The order of the low levels of LiHe₂H⁶⁺ (line, R = 0.8 bohr)

Two electrons move in the continuum around fixed nuclei: Li, He(1), He(2) and H lie on a line in that order, with spacing R, where R = 0.8. In atomic units Ĥ = h₁ + h₂ + 1/r₁₂, with h = −∇²/2 − 3/r_Li − 2/r_He(1) − 2/r_He(2) − 1/r_H. Energies omit the nuclear repulsion, 2/0.8 + 4/0.8 + 6/0.8 + 2/1.6 + 6/1.6 + 3/2.4 = 21.25. The point group is C∞v, of whose rotations about the z axis only multiples of 45° are used to sort the states. Levels are numbered 1¹Σ⁺, 2¹Σ⁺, … in each sector. How much of their order can be proved?

Bounds are rounded outwards (lower ones down, upper ones up). Gaps come from the printed numbers.

The states of h below −2.25 are counted by the eigenvalues above 1 of its Birman–Schwinger kernel. Expanding that in 1540 Sturmians, with a bound on the rest, shows that eigenvalue number 16 is at most 0.975, so there are only 15: 7×σ + 3×π + δ. Gaussian orbitals |i⟩ approximate those, and 3×π + 5×σ + δ more allow for correlation. Bounds on their residuals prove h ≥ Σ eᵢ|i⟩⟨i| − 2.25(1 − P), where P projects on all 28. These are the main ones used below, with their radius about the centre of charge, their mean inverse distance from each kind of centre (which shows where they sit) and their e:

orbital | √⟨r²⟩ | ⟨1/r_Li⟩ | ⟨1/r_He(1)⟩ | ⟨1/r_He(2)⟩ | ⟨1/r_H⟩ | e
1σ | 0.808 | 2.30 | 1.95 | 0.97 | 0.53 | −9.303
2σ | 0.917 | 1.55 | 1.44 | 1.82 | 0.86 | −7.475
3σ | 1.16 | 1.15 | 1.52 | 1.43 | 1.15 | −5.285
1π | 1.18 | 0.92 | 1.09 | 0.85 | 0.56 | −4.650
4σ | 1.6 | 0.84 | 0.81 | 0.68 | 0.48 | −3.689
5σ | 1.9 | 0.66 | 0.74 | 0.98 | 0.96 | −3.365

Without repulsion a configuration has its bare energy, the sum of its e. A state with an electron outside P is only known to lie above −9.303 − 2.25 = −11.553, a ceiling on every bound from these orbitals. Bazley's projection restores part of the repulsion: by Cauchy–Schwarz, 1/r₁₂ is at least the operator that is (Q r₁₂ Q)⁻¹ on a set Q of configurations and 0 elsewhere, so that replacement lowers every level. Here Q holds all 784 products, and the true Ĥ in the same space gives upper bounds (13 s). Each gap is relative to the level's distance below the one-electron ion at −9.298.

level | leading configuration (uncertified) | its bare energy | lower | upper | gap
1¹Σ⁺ | (1σ)² 95% | −9.303 − 9.303 = −18.606 | −17.209 | −17.125 | 1.1%
1³Σ⁺ | 1σ 2σ 99% | −9.303 − 7.475 = −16.778 | −15.957 | −15.939 | 0.27%
2¹Σ⁺ | 1σ 2σ 92% | −9.303 − 7.475 = −16.778 | −15.451 | −15.350 | 1.7%
3¹Σ⁺ | (2σ)² 81% | −7.475 − 7.475 = −14.950 | −13.879 | −13.803 | 1.7%
2³Σ⁺ | 1σ 3σ 98% | −9.303 − 5.285 = −14.588 | −13.761 | −13.735 | 0.59%
4¹Σ⁺ | 1σ 3σ 76% | −9.303 − 5.285 = −14.588 | −13.411 | −13.303 | 2.7%
1³Π | 1σ 1π 98% | −9.303 − 4.650 = −13.953 | −13.127 | −13.110 | 0.45%
1¹Π | 1σ 1π 95% | −9.303 − 4.650 = −13.953 | −13.010 | −12.969 | 1.1%
3³Σ⁺ | 1σ 4σ 98% | −9.303 − 3.689 = −12.992 | −12.325 | −12.302 | 0.77%
5¹Σ⁺ | 1σ 4σ 93% | −9.303 − 3.689 = −12.992 | −12.269 | −12.219 | 1.7%
4³Σ⁺ | 1σ 5σ 96% | −9.303 − 3.365 = −12.668 | −12.078 | −12.050 | 1.0%

The same calculation puts every other level at −12.016 or above, so exactly 5·1 + 1·2 + 4·3 + 1·6 = 25 states lie lower, counting each level's spin and spatial degeneracy. The proved order is 1¹Σ⁺ < 1³Σ⁺ < 2¹Σ⁺ < 3¹Σ⁺ < 2³Σ⁺ < 4¹Σ⁺ < 1³Π < 1¹Π < 3³Σ⁺ < 5¹Σ⁺ < 4³Σ⁺.

Separate Temple–Lehmann bounds with correlated Gaussians narrow 1¹Σ⁺ to [−17.130790, −17.130612], 1³Σ⁺ to [−15.940033, −15.939866] and 1³Π to [−13.11297, −13.11163].

Where one configuration makes up at least half of both a triplet and a singlet of the same symmetry, the best of these enclosures test Hund's rule. The means are those of the pure configuration in each spin:

configuration | levels | ⟨r₁₂⟩ | ⟨1/r₁₂⟩ | singlet − triplet | lower level
1σ 2σ | 1³Σ⁺, 2¹Σ⁺ | 1.34, 0.930 | 0.855, 1.54 | [0.488866, 0.590033] | triplet
1σ 3σ | 2³Σ⁺, 4¹Σ⁺ | 1.40, 1.31 | 0.869, 1.24 | [0.324, 0.458] | triplet
1σ 1π | 1³Π, 1¹Π | 1.34, 1.21 | 0.873, 1.07 | [0.10163, 0.14397] | triplet
1σ 4σ | 3³Σ⁺, 5¹Σ⁺ | 1.64, 1.61 | 0.705, 0.810 | [0.033, 0.106] | triplet